Six strictly correlated electrons in a Gaussian dot

In the continuous plane, six electrons have a density ρ ∝ exp(−r²). Pairs at distance d repel with w = 1/d − 1/√(d² + 16). V is the least mean repulsion of any plan, a joint distribution of the 6 positions with density ρ.

Bounds on V are rounded outwards (lower ones down, upper ones up), and percentages come from the printed numbers unless stated otherwise.

A first bound uses only ∫r²ρ = 6·1 = 6. As Σ_{i<j} d² = 6Σ|r_i|² − |Σr_i|², the mean d² of the 15 pairs is at most (2/5)·6 = 2.4, and since w is falling and convex in d², V is at least 15 times w at that d²: V ≥ 6.18.

Upper bounds. The mean number N(r) within r is 1, 2, … at r = 0.427, 0.637, 0.833, 1.05, 1.34. Cut ρ into 2400 thin annuli of equal weight, deal them into 400 equally likely configurations, optimize each one's angles and rotate it at random. Placing electrons at N(r) = t, 1 + t, 2 + t, … for 0 < t < 1 gives V ≤ 8.6431, the zigzag t, 2 − t, 2 + t, 4 − t, 4 + t, … gives 8.5432, and annealing the deal gives 8.5122 (8 s).

Lower bounds. Suppose w ≥ g = u(r) + u(r′) + Σ_{l≤L} K_l(r, r′) cos lθ at all radii and mutual angles θ, where each kernel K_l is positive semidefinite. Summed over all pairs and self-pairs, its term is a sum of squared multipole moments, which average at least those of ρ (zero for l > 0). So V ≥ 5∫ρu + ½∬ρρK₀ − ½Σ∫ρK_l(r, r). A semidefinite program finds g in 18 radial splines, and interval arithmetic checks it everywhere, lowering it slightly where needed. Gaps to the best plan are relative to its repulsion:
L | unknowns | V ≥ | gap | time | g at r = r′ = 0.83
0 | 171 | 6.1272 | 28% | 5 s | 0.371
1 | 342 | 8.0317 | 5.6% | 6 s | 0.600 + 0.303 cos θ
2 | 513 | 8.4554 | 0.67% | 6 s | 0.721 + 0.462 cos θ + 0.112 cos 2θ
3 | 684 | 8.4970 | 0.18% | 7 s | 0.774 + 0.538 cos θ + 0.166 cos 2θ + 0.032 cos 3θ
4 | 855 | 8.4971 | 0.18% | 10 s | 0.775 + 0.538 cos θ + 0.167 cos 2θ + 0.033 cos 3θ
Terms of g under 0.0005 in size are left out.

So 8.4971 ≤ V ≤ 8.5122. What follows is uncertified. In the best plan, multipole fluctuations account for 16% of the unrounded gap (l = 0), 16% (l = 1), 4% (l = 2) and 2% (l = 3). The rest is any other l, w − g on the plan's pairs, and discretization.

The bound's derivative approximates the Kantorovich potential v = δV/δρ; a trap −v would balance the repulsion. The last three columns are averages over the best plan, for an electron at r and for the count within r:
r | N(r) | ρ | v − v(1.8) | outward force | distance to nearest neighbour | count's variance
0.18 | 0.19 | 1.8 | 3.51 | 1.1 | 0.83 | 0.16
0.32 | 0.58 | 1.7 | 3.31 | 1.9 | 0.80 | 0.24
0.46 | 1.14 | 1.5 | 3.00 | 2.4 | 0.81 | 0.13
0.57 | 1.66 | 1.4 | 2.71 | 2.7 | 0.82 | 0.29
0.68 | 2.22 | 1.2 | 2.40 | 2.8 | 0.83 | 0.57
0.78 | 2.73 | 1.0 | 2.11 | 2.9 | 0.85 | 0.44
0.89 | 3.28 | 0.86 | 1.80 | 2.8 | 0.87 | 0.24
1 | 3.79 | 0.70 | 1.51 | 2.6 | 0.93 | 0.39
1.1 | 4.21 | 0.57 | 1.25 | 2.4 | 0.97 | 0.47
1.3 | 4.89 | 0.35 | 0.808 | 2.0 | 1.1 | 0.41
1.5 | 5.37 | 0.20 | 0.438 | 1.7 | 1.2 | 0.24
1.8 | 5.77 | 0.075 | 0 | 1.3 | 1.4 | 0.18

How closely the rounded series for g follow w at r = r′ = 0.83 (rounded and not yet lowered, they can slightly exceed it):
θ | w | L = 1 | L = 2 | L = 4
15° | 4.366 | 0.893 | 1.264 | 1.463
30° | 2.079 | 0.862 | 1.177 | 1.324
45° | 1.327 | 0.814 | 1.048 | 1.132
60° | 0.960 | 0.752 | 0.896 | 0.928
75° | 0.747 | 0.678 | 0.744 | 0.746
90° | 0.612 | 0.600 | 0.609 | 0.608
105° | 0.522 | 0.522 | 0.504 | 0.514
120° | 0.460 | 0.449 | 0.434 | 0.456
150° | 0.392 | 0.338 | 0.377 | 0.393
180° | 0.372 | 0.297 | 0.371 | 0.371

Each program's dual is a relaxed pair distribution. In any plan 6 + 2⟨Σ_{i<j} cos lθ⟩ is a mean square, but these distributions need to keep it nonnegative only for l ≤ L:
l | L = 1 | L = 2 | L = 4 | plan
1 | 0.4 | 0.4 | 0.2 | 0.2
2 | −17 | 1.4 | 1.6 | 1.7
3 | 21 | −8 | 0.4 | 0.2
4 | 19 | 24 | 7 | 9
5 | −8 | 2.7 | 11 | 3
6 | 2.7 | 13 | 6 | 10

Some of the plan's configurations, as radii and angles from the outermost, with their repulsion before rounding:
1.1 at 0°, 1.1 at 74°, 0.82 at 289°, 0.82 at 217°, 0.81 at 145°, 0.13 at 35°: repulsion 9.30
2.0 at 0°, 1.1 at 147°, 0.90 at 242°, 0.73 at 62°, 0.59 at 325°, 0.23 at 169°: repulsion 8.26
1.7 at 0°, 1.2 at 138°, 0.99 at 239°, 0.66 at 60°, 0.55 at 318°, 0.30 at 174°: repulsion 8.41
1.5 at 0°, 1.3 at 139°, 1.0 at 244°, 0.65 at 65°, 0.49 at 319°, 0.35 at 175°: repulsion 8.45
1.4 at 0°, 1.3 at 132°, 1.1 at 242°, 0.60 at 63°, 0.48 at 312°, 0.40 at 177°: repulsion 8.47